Second-order bounds on the C2–B3 spin correlation in 1,3-azaborine

1,3-Azaborine, C₄H₆BN, is the planar ring NH–CH–BH–CH–CH–CH, numbered 1 to 6 in that order. The ring atoms lie on a circle in the yz plane, with z pointing from its centre to N1 and numbers increasing from +z towards +y, and outside bonds are radial. It has N1–C2 = 1.35, C2–B3 = 1.51, B3–C4 = 1.52, C4–C5 = 1.40, C5–C6 = 1.40, C6–N1 = 1.35, N–H = 1.01, C–H = 1.09 and B–H = 1.19 Å. Ĥ is the Coulomb Hamiltonian of 6 π electrons (36 more are frozen) in 6 orbitals: π₁² π₂² π₃² of Hartree–Fock (RHF) in cc-pVDZ, and the 3 virtual π combinations closest to the STO-3G space. Its rounded integrals define a finite-basis problem, not the continuum one. Energies are in Eh, with totals counted from E(RHF) = −234.091 Eh. The Fock levels are π₁ −0.574 (58% on N1), π₂ −0.376 (45% on C5), π₃ −0.274 (30% on C2), π₄ 0.186 (28% each on C2 and C4), π₅ 0.270 (34% on C5) and π₆ 0.463 (37% on B3). Percentages are uncertified weights of orbitals on atoms and, below, of vectors in excitations i → a of the RHF determinant (only the largest are listed).

ψ is the lowest of 175 ¹A′ states (in Cs), and A is the C2–B3 spin correlation, the scalar product of the π spins on the two atoms. Operators are projected on these states. Atomic orbitals are the valence STO-3G functions, projected on the active orbitals and Löwdin-orthogonalized. Enclose ⟨A⟩ in ψ with a width quadratic in the error of the trial states φ: the normalized Møller–Plesset wavefunctions through a given order. A sharp floor under the second level may be used. Bounds are rounded outwards. Widths are taken from the printed bounds; other table entries, intermediate steps and diagnostics use unrounded values.

As exceptions, shares of the width and ratios quoted in the text come from the printed numbers. The bound s on the sine of φ's angle to ψ is rounded up.

On the ¹A′ states, verified factorizations give A₋ = −0.75 ≤ A ≤ A₊ = 0.25. The second ¹A′ level (44% π₃ → π₄), rounded down, is β = 0.200. A verified Cholesky factorization of Ĥ − β plus a rank-one term proves that only ψ lies below it (this step needs the whole matrix, and is not timed below). Let E and a be the means in φ, r = (Ĥ − E)φ, σ = ‖r‖ and f = (A − a)φ. By Temple and Eckart, the sine of φ's angle to ψ is at most s = σ/√(σ² + (β − E)²).

For x ⊥ φ, subtracting [Ĥ, |x⟩⟨φ| − |φ⟩⟨x|] from A leaves ⟨A⟩ unchanged since ψ is an eigenstate (the hypervirial theorem). In φ, the mean becomes a′ = a − 2⟨r, x⟩ and the spread ρ = ‖f − Kx‖, where K is Ĥ − E projected off φ. Splitting ψ along and across φ then puts ⟨A⟩ between a′ ∓ 2sρ + s²(A∓ − a′ ∓ 2σ‖x‖), and solving Kx ≈ f removes the term linear in s.

Order 4 has E = −0.0579 and σ = 0.009774, so s = 0.009774/√(0.009774² + 0.2579²) ≈ 0.0379. It has a = −0.16554, ‖f‖ = 0.3372 and ⟨r, f⟩ = 0.000151. On f, K has mean 0.53799 and root mean square 0.60805, so the best multiple is x = (0.53799/0.60805²) f = 1.46 f, with ρ = 0.3372×√(1 − (0.53799/0.60805)²) ≈ 0.157. With x minimizing ρ among m vectors f, Kf, …:
m | ms | ρ | ‖x‖ | a′ | 2sρ | lower | upper
0 | – | 0.337 | 0 | −0.16554 | 0.0255 | −0.192 | −0.139
1 | 0.9 | 0.157 | 0.491 | −0.16598 | 0.0119 | −0.179 | −0.153
2 | 3 | 0.0782 | 0.735 | −0.16577 | 0.00592 | −0.173 | −0.159
4 | 6 | 0.0205 | 0.871 | −0.16562 | 0.00155 | −0.1681 | −0.1634
8 | 9 | 0.00183 | 0.890 | −0.16568 | 0.000139 | −0.1667 | −0.1649
16 | 12 | 2.17×10⁻⁵ | 0.890 | −0.16567 | 1.64×10⁻⁶ | −0.1666 | −0.1650

At m = 16 the bounds are −0.16567 − 1.64×10⁻⁶ − 0.00143×(0.584 + 0.017) and −0.16567 + 1.64×10⁻⁶ + 0.00143×(0.416 + 0.017). The two terms in ρ are then 0.20% of the width, against 96% at m = 0. The last x is 40% π₃ → π₄, 6.3% π₂ → π₅ and 6.0% π₃² → π₅ π₆, and its largest contributions to a′ − a are 0.00050 (π₃² → π₄ π₅), −0.00039 (π₁ π₃ → π₄ π₅) and 0.00026 (π₂ π₃ → π₄ π₆).

Diagonalization gives −0.1657033, from which these errors are counted. Each row uses the first m within 15% of its best width (before clipping to A's range), and the last column divides its width by 0.0296, the distance from RHF's −0.1361 to the uncertified true −0.1657 (A₋ or A₊ marks a bound no better than that):
φ | dimension | σ | s | error of a | of the last a′ | width at m = 0 | m used | lower | upper | relative width
RHF | 1 | 0.216 | 0.734 | 0.030 | −0.0033 | 1.0 | 4 | A₋ | A₊ | 34
order 1 | 55 | 0.0862 | 0.328 | 0.0092 | 3.0×10⁻⁵ | 0.55 | 8 | −0.25 | −0.10 | 5.1
order 2 | 165 | 0.0398 | 0.154 | 0.0025 | 0.00018 | 0.23 | 8 | −0.182 | −0.153 | 0.98
order 3 | 175 | 0.0195 | 0.0756 | 0.00059 | 8.7×10⁻⁵ | 0.11 | 8 | −0.1695 | −0.1627 | 0.23
order 4 | 175 | 0.00977 | 0.0379 | 0.00016 | 3.0×10⁻⁵ | 0.053 | 16 | −0.1666 | −0.1650 | 0.054
order 6 | 175 | 0.00243 | 0.00941 | 0.00014 | 2.3×10⁻⁶ | 0.013 | 16 | −0.165754 | −0.165663 | 0.0031
order 8 | 175 | 0.000580 | 0.00225 | 0.00011 | 1.2×10⁻⁷ | 0.0032 | 16 | −0.1657063 | −0.1657009 | 0.00018

From order 1 to order 8, s falls 150-fold, the plain width 170-fold and the corrected one 28000-fold. The RHF value, −0.13610574, is first excluded by order 2, and order 8 proves that correlation in this space lowers ⟨A⟩ by 0.0295951 to 0.0296006. ⟨A⟩ is negative, as order 1 is the first to prove.